A ladder of bounds on the lowest ¹A₁, ³B₂ and ¹B₂ levels of Li₂⁴⁺ beside a charge −1/2 (equilateral triangle, R = 1.25 bohr)

Two electrons move in the continuum around fixed point charges: Li(1), Li(2) and X form an equilateral triangle of side R, where R = 1.25. In atomic units Ĥ = h₁ + h₂ + 1/r₁₂, with h = −∇²/2 − 3/r_Li(1) − 3/r_Li(2) + (1/2)/r_X. Energies omit the Coulomb energy among the centres, −2·(3/2)/1.25 + 9/1.25 = 4.8. The point group is C2v, with Li(1) at (0, 0.63, −0.08), Li(2) at (0, −0.63, −0.08) and X at (0, 0, 1.00). In each of the sectors ¹A₁ (totally symmetric), ³B₂ (transforming like y) and ¹B₂, the levels are E₀ ≤ E₁ ≤ …, with each multiplet counted once. Enclose E₀.

Bounds are rounded outwards (lower ones and ρ down, upper ones up). Percentage gaps come from the printed numbers.

The simplest bound drops the negative charge, which only repels the electrons, and unites the other centres. With the hydrogen-like g_A = −∇²/2 − 6/r_A, h ≥ (1/2)g_Li(1) + (1/2)g_Li(2), so dropping the electrons' own repulsion and filling each g's shells gives at least −36 for singlets (1s²) and −22.5 for triplets (1s 2s). The states of h below −1.32 are counted by the eigenvalues above 1 of its Birman–Schwinger kernel. Expanding that in 1518 Sturmians, with a bound on the rest, shows that eigenvalue number 14 is at most 0.953, so there are only 13: 6×a₁ + 3×b₂ + 3×b₁ + a₂. Gaussian orbitals |i⟩ approximate those, and 3×a₁ + 2×b₂ + a₂ + b₁ more allow for correlation. Bounds on their residuals prove h ≥ Σ eᵢ|i⟩⟨i| − 1.32(1 − P), where P projects on all 20. These are the main ones used below, with their radius about the centre of |charge|, their mean inverse distance from each kind of centre (which shows where they sit) and their e:

orbital | √⟨r²⟩ | ⟨1/r_Li(1)⟩ | ⟨1/r_X⟩ | e
1a₁ | 0.761 | 1.90 | 0.83 | −6.964
1b₂ | 0.866 | 2.02 | 0.77 | −5.903
2a₁ | 1.39 | 0.87 | 0.73 | −2.818
3a₁ | 1.9 | 0.72 | 0.59 | −2.360
2b₂ | 2.2 | 0.67 | 0.45 | −1.991
3b₂ | 2.0 | 0.66 | 0.60 | −1.768

¹A₁ has 9·10/2 (a₁⊗a₁) + 5·6/2 (b₂⊗b₂) + 4·5/2 (b₁⊗b₁) + 2·3/2 (a₂⊗a₂) = 73 configurations. ³B₂ has 9·5 (a₁⊗b₂) + 4·2 (b₁⊗a₂) = 53 configurations. ¹B₂ has 9·5 (a₁⊗b₂) + 4·2 (b₁⊗a₂) = 53 configurations. Without repulsion a configuration has its bare energy, the sum of its e. A state with an electron outside P is only known to lie above −6.964 − 1.32 = −8.284, a ceiling on every bound from these orbitals. Bazley's projection restores part of the repulsion: by Cauchy–Schwarz, 1/r₁₂ is at least the operator that is (Q r₁₂ Q)⁻¹ on a set Q of configurations and 0 elsewhere, so that replacement lowers every level.

Alone in Q, a configuration is lifted by 1/⟨r₁₂⟩, which is less than its true ⟨1/r₁₂⟩, while the others stay at their bare energies. The lowest few are:

sector | configuration | bare | ⟨r₁₂⟩ | bare + 1/⟨r₁₂⟩ | ⟨1/r₁₂⟩
¹A₁ | (1a₁)² | −6.964 − 6.964 = −13.928 | 0.9662 | −12.89 | 1.42
¹A₁ | (1b₂)² | −5.903 − 5.903 = −11.806 | 1.080 | −10.88 | 1.41
¹A₁ | 1a₁ 2a₁ | −6.964 − 2.818 = −9.782 | 1.375 | −9.05 | 0.939
¹A₁ | 1a₁ 3a₁ | −6.964 − 2.360 = −9.324 | 1.854 | −8.78 | 0.741
³B₂ | 1a₁ 1b₂ | −6.964 − 5.903 = −12.867 | 1.358 | −12.13 | 0.816
³B₂ | 1a₁ 2b₂ | −6.964 − 1.991 = −8.955 | 2.136 | −8.49 | 0.560
³B₂ | 1a₁ 3b₂ | −6.964 − 1.768 = −8.732 | 1.950 | −8.22 | 0.618
³B₂ | 1b₂ 2a₁ | −5.903 − 2.818 = −8.721 | 1.503 | −8.06 | 0.784
¹B₂ | 1a₁ 1b₂ | −6.964 − 5.903 = −12.867 | 0.7016 | −11.44 | 1.94
¹B₂ | 1a₁ 2b₂ | −6.964 − 1.991 = −8.955 | 2.124 | −8.48 | 0.630
¹B₂ | 1a₁ 3b₂ | −6.964 − 1.768 = −8.732 | 1.937 | −8.22 | 0.661
¹B₂ | 1b₂ 2a₁ | −5.903 − 2.818 = −8.721 | 1.482 | −8.05 | 0.865

With Q made of all configurations of the lowest orbitals (13 s in all), each sector's first two levels are bounded as follows:

orbitals | size of Q in ¹A₁ | E₀ ≥ | E₁ ≥ | size of Q in ³B₂ | E₀ ≥ | E₁ ≥ | size of Q in ¹B₂ | E₀ ≥ | E₁ ≥
1 | 1 | −12.893 | −11.806 | 0 | −12.867 | −8.955 | 0 | −12.867 | −8.955
2 | 2 | −12.834 | −10.714 | 1 | −12.131 | −8.955 | 1 | −11.442 | −8.955
3 | 3 | −12.831 | −10.713 | 1 | −12.131 | −8.955 | 1 | −11.442 | −8.955
4 | 5 | −12.828 | −10.711 | 2 | −12.131 | −8.955 | 2 | −11.440 | −8.955
6 | 12 | −12.807 | −10.684 | 4 | −12.112 | −8.955 | 4 | −11.415 | −8.955
9 | 18 | −12.804 | −10.663 | 13 | −12.108 | −8.478 | 13 | −11.387 | −8.466
13 | 34 | −12.801 | −10.662 | 21 | −12.108 | −8.478 | 21 | −11.386 | −8.466
16 | 53 | −12.762 | −10.578 | 35 | −12.081 | −8.453 | 35 | −11.306 | −8.436
20 | 73 | −12.742 | −10.532 | 53 | −12.074 | −8.444 | 53 | −11.238 | −8.423

For a normalized ψ of K symmetrized correlated Gaussians, λ = ⟨Ĥ⟩ is an upper bound and r = (Ĥ − λ)ψ is the residual. If λ < ρ ≤ E₁, then (Ĥ − E₀)(Ĥ − ρ) ≥ 0, which gives Temple's E₀ ≥ λ − ‖r‖²/(ρ − λ). Even with half its kinetic energy, h is certified to stay above −12. So with T the electrons' kinetic energy and any s > 0, Ĥ + c ≥ (T + s)/2 for c = 24 + s/2. Dividing the product by Ĥ + c discounts the residual's short wavelengths, and gives the weighted bound E₀ ≥ λ − μ(ρ + c)/(ρ − λ) for a certified μ ≥ 2⟨r|(T + s)⁻¹|r⟩. Both norms are rounded up far enough to cover the rounding of λ.

¹A₁ has ρ = −10.532, s = 5 and c = 26.5:

K | λ | ‖r‖² | μ | Temple's bound | weighted bound | seconds
4 | −12.591 | 28.0 | 0.197 | −26.2 | −14.119 | 0.3
8 | −12.667 | 18.6 | 0.0483 | −21.38 | −13.029 | 0.8
16 | −12.6838 | 8.86 | 0.00936 | −16.81 | −12.7533 | 1.7
32 | −12.68729 | 4.02 | 0.00107 | −14.56 | −12.69522 | 2.7
64 | −12.687680 | 1.35 | 9.88×10⁻⁵ | −13.314 | −12.688412 | 6.3
128 | −12.6877127 | 0.769 | 1.22×10⁻⁵ | −13.045 | −12.6878031 | 19
256 | −12.6877164 | 0.336 | 1.95×10⁻⁶ | −12.844 | −12.6877309 | 69

In the last row ρ − λ = 2.1557164, so the weighted bound subtracts 1.95×10⁻⁶·15.968/2.1557164 ≤ 0.0000145.

³B₂ has ρ = −8.444, s = 5 and c = 26.5:

K | λ | ‖r‖² | μ | Temple's bound | weighted bound | seconds
2 | −11.860 | 45.7 | 0.423 | −25.3 | −14.096 | 0.08
4 | −12.008 | 28.4 | 0.112 | −19.98 | −12.576 | 0.2
8 | −12.051 | 13.5 | 0.0224 | −15.80 | −12.164 | 0.4
16 | −12.0599 | 8.09 | 0.00402 | −14.30 | −12.0800 | 0.8
32 | −12.06150 | 2.15 | 0.000428 | −12.656 | −12.06364 | 1.7
64 | −12.061655 | 1.05 | 4.09×10⁻⁵ | −12.352 | −12.061860 | 5.2
128 | −12.0616680 | 0.546 | 4.18×10⁻⁶ | −12.213 | −12.0616889 | 18

In the last row ρ − λ = 3.6176680, so the weighted bound subtracts 4.18×10⁻⁶·18.056/3.6176680 ≤ 0.0000209.

¹B₂ has ρ = −8.423, s = 5 and c = 26.5:

K | λ | ‖r‖² | μ | Temple's bound | weighted bound | seconds
4 | −10.998 | 26.4 | 0.144 | −21.3 | −12.009 | 0.2
8 | −11.048 | 18.8 | 0.0429 | −18.21 | −11.344 | 0.3
16 | −11.0657 | 7.96 | 0.00796 | −14.08 | −11.1202 | 0.8
32 | −11.06876 | 3.48 | 0.00116 | −12.39 | −11.07669 | 1.8
64 | −11.069187 | 1.46 | 0.000110 | −11.621 | −11.069939 | 5.7
128 | −11.0692256 | 0.720 | 1.24×10⁻⁵ | −11.342 | −11.0693104 | 18
256 | −11.0692295 | 0.302 | 2.66×10⁻⁶ | −11.184 | −11.0692477 | 68

In the last row ρ − λ = 2.6462295, so the weighted bound subtracts 2.66×10⁻⁶·18.077/2.6462295 ≤ 0.0000182.

Here are the lower bounds together. In brackets is each one's gap to the best upper bound, relative to the ionization energy (the ion's ground energy, from a separate trial function, less this level's upper bound: −6.963 + 12.687 = 5.724 for ¹A₁, −6.963 + 12.061 = 5.098 for ³B₂, −6.963 + 11.069 = 4.106 for ¹B₂).

method | ¹A₁ | ³B₂ | ¹B₂
united positive centres | −36 (407%) | −22.5 (205%) | −36 (607%)
bare | −13.928 (22%) | −12.867 (16%) | −12.867 (44%)
Bazley, one configuration | −12.893 (3.6%) | −12.131 (1.4%) | −11.442 (9.1%)
Bazley, 20 orbitals | −12.742 (0.95%) | −12.074 (0.24%) | −11.238 (4.1%)
Temple | −12.844 (2.7%) | −12.213 (3.0%) | −11.184 (2.8%)
weighted | −12.6877309 (0.00025%) | −12.0616889 (0.00041%) | −11.0692477 (0.00044%)
E₀ ∈ | [−12.6877309, −12.6877164] | [−12.0616889, −12.0616680] | [−11.0692477, −11.0692295]

³B₂ − ¹A₁ is in [0.6260275, 0.6260629], and the first row whose bound on ³B₂ proves that order is "Bazley, one configuration". ¹B₂ − ¹A₁ is in [1.6184687, 1.6185014], and the first row whose bound on ¹B₂ proves that order is "Bazley, one configuration". The lowest triplet is ³B₂, as the same methods give ³B₁ ≥ −9.121, ³A₁ ≥ −9.056 and at least −8.284 in every other sector. The last trial functions have these means, which are not bounds (Σ runs over the electrons, and equivalent centres are averaged):

state | kinetic energy | r₁₂ | 1/r₁₂ | Σ1/r_Li(1) | Σ1/r_X
¹A₁ | 7.809 | 1.16 | 1.094 | 3.735 | 1.634
³B₂ | 9.695 | 1.40 | 0.791 | 3.890 | 1.587
¹B₂ | 8.315 | 0.811 | 1.657 | 3.639 | 1.587